Bounds on H₇⁵⁺ (regular heptagon, R = 2 bohr) carried over from other molecules

Two electrons move in the continuum around fixed nuclei: H(1), H(2), H(3), H(4), H(5), H(6) and H(7) go round a regular heptagon of side R, where R = 2. In atomic units Ĥ = h₁ + h₂ + 1/r₁₂, with h = −∇²/2 − 1/r_H(1) − 1/r_H(2) − 1/r_H(3) − 1/r_H(4) − 1/r_H(5) − 1/r_H(6) − 1/r_H(7). Energies omit the nuclear repulsion, 7·1/2 + 7·1/3.604 + 7·1/4.494 ≈ 7.000. The point group is D7h, with H(1) at (2.30, 0, 0) and the others placed by symmetry. How well do certified results for other charges and sizes bound the energy E of its lowest singlet and triplet, with no new integral?

Bounds are rounded outwards (lower ones down, upper ones up), with L/κ and its weighted sum rounded down and the cost of missing charge up. Percentages come from the printed numbers.

Let another molecule have the certified lower bound L, and fit on some of these centres when enlarged κ times. Scaling gives κT − ΣZ/r + 1/r₁₂ ≥ L/κ with its charges Z, where T is the kinetic energy. Averaging over equivalent placings shares those charges out. From a library of solved molecules of comparable charge and size, a linear program picks some, with weights w that use no more repulsion than Ĥ has (Σw ≤ 1), and leave a share t = 1 − Σwκ ≥ 0 of T. If charges totalling z are missing once w is rounded down, they and tT are bounded like a hydrogenic atom, which costs z²/t for singlets and 5z²/(8t) for triplets. Then E is at least Σ wL/κ less that cost. Each row names a molecule, its charges and the centres that it is put on, and κ is the first two centres' distance here over that in the molecule (rounded up if irrational). The linear program is run with molecules of up to two, six and then seven centres, and a run is left out if it closes under a tenth of the remaining gap to the direct upper bound below.

singlets of diatomics | L | κ | Z at H(1) | L/κ | w
Li₂⁴⁺ (3, 3) on H(1), H(2) | −10.670 | 2/3 = 2/3 | 6/7 | −16.005 | 0.63
Be₂⁶⁺ (4, 4) on H(1), H(3) | −18.805 | 3.603875/2.5 ≈ 1.44156 | 8/7 | −13.045 | 0.238
B₂⁸⁺ (5, 5) on H(1), H(3) | −29.508 | 3.603875/2 ≈ 1.80194 | 10/7 | −16.376 | 0.13
weighted sum |  | 0.99734348 | 873/875 | −15.3168 | 0.998

With z = 7·2/875 and t = 0.00265652, E ≥ −15.3168 − 0.0964 = −15.4132.

singlets of up to seven centres | L | κ | Z at H(1) | L/κ | w
Be₂⁶⁺ (4, 4) on H(1), H(2) | −18.805 | 2/2.5 = 0.8 | 8/7 | −23.507 | 5/52
LiH₆⁷⁺ (3, 1, 1, 1, 1, 1, 1) on H(1), H(2), H(3), H(4), H(5), H(6), H(7) | −12.677 | 2/1.5 = 4/3 | 9/7 | −9.508 | 9/13
weighted sum |  | 1 | 1 | −8.8428 | 41/52

No charge is missing, so E ≥ −8.8428. From above, the library's best singlet trial function for this shape, that of LiH₆⁷⁺ (3, 1, 1, 1, 1, 1, 1) on H(1), H(2), H(3), H(4), H(5), H(6), H(7), with κ = 4/3, has T ≤ 7.128, 1/r₁₂ ≤ 1.532 and Σ1/r ≥ 5.285 at H(1), 1.373 at H(2)/H(7), 0.758 at H(3)/H(6) and 0.607 at H(4)/H(5), so E ≤ 7.128/(4/3)² + (1.532 − 5.285 − 2·1.373 − 2·0.758 − 2·0.607)/(4/3) ≤ −2.912.

triplets of diatomics | L | κ | Z at H(1) | L/κ | w
Li₂⁴⁺ (3, 3) on H(1), H(2) | −10.670 | 2/3 = 2/3 | 6/7 | −16.005 | 0.63
Be₂⁶⁺ (4, 4) on H(1), H(3) | −18.805 | 3.603875/2.5 ≈ 1.44156 | 8/7 | −13.045 | 0.238
B₂⁸⁺ (5, 5) on H(1), H(3) | −29.508 | 3.603875/2 ≈ 1.80194 | 10/7 | −16.376 | 0.13
weighted sum |  | 0.99734348 | 873/875 | −15.3168 | 0.998

With z = 7·2/875 and t = 0.00265652, E ≥ −15.3168 − 0.0603 = −15.3771.

triplets of up to seven centres | L | κ | Z at H(1) | L/κ | w
Be₂⁶⁺ (4, 4) on H(1), H(2) | −18.805 | 2/2.5 = 0.8 | 8/7 | −23.507 | 5/52
LiH₆⁷⁺ (3, 1, 1, 1, 1, 1, 1) on H(1), H(2), H(3), H(4), H(5), H(6), H(7) | −11.105 | 2/1.5 = 4/3 | 9/7 | −8.329 | 9/13
weighted sum |  | 1 | 1 | −8.0266 | 41/52

No charge is missing, so E ≥ −8.0266. From above, the library's best triplet trial function for this shape, that of LiH₆⁷⁺ (3, 1, 1, 1, 1, 1, 1) on H(1), H(2), H(3), H(4), H(5), H(6), H(7), with κ = 4/3, has T ≤ 5.380, 1/r₁₂ ≤ 0.478 and Σ1/r ≥ 3.514 at H(1), 1.250 at H(2)/H(7), 1.016 at H(3)/H(6) and 0.941 at H(4)/H(5), so E ≤ 5.380/(4/3)² + (0.478 − 3.514 − 2·1.250 − 2·1.016 − 2·0.941)/(4/3) ≤ −4.061.

Solving this system directly shows the losses. In brackets is each bound's distance from the direct upper bound, relative to the ionization energy (the ion's ground energy, from a separate trial function, less this level's upper bound: −2.816 + 5.242 = 2.426 for ¹A₁′, −2.816 + 5.108 = 2.292 for ³E₁′):

spin | direct enclosure | direct, without electron repulsion | carried lower bounds | carried upper bound
singlet | [−5.242298, −5.242132] | −5.6324 (16%) | −15.4132 (419%), −8.8428 (148%) | −2.912 (96%)
triplet | [−5.108293, −5.108031] | −5.4049 (13%) | −15.3771 (448%), −8.0266 (127%) | −4.061 (46%)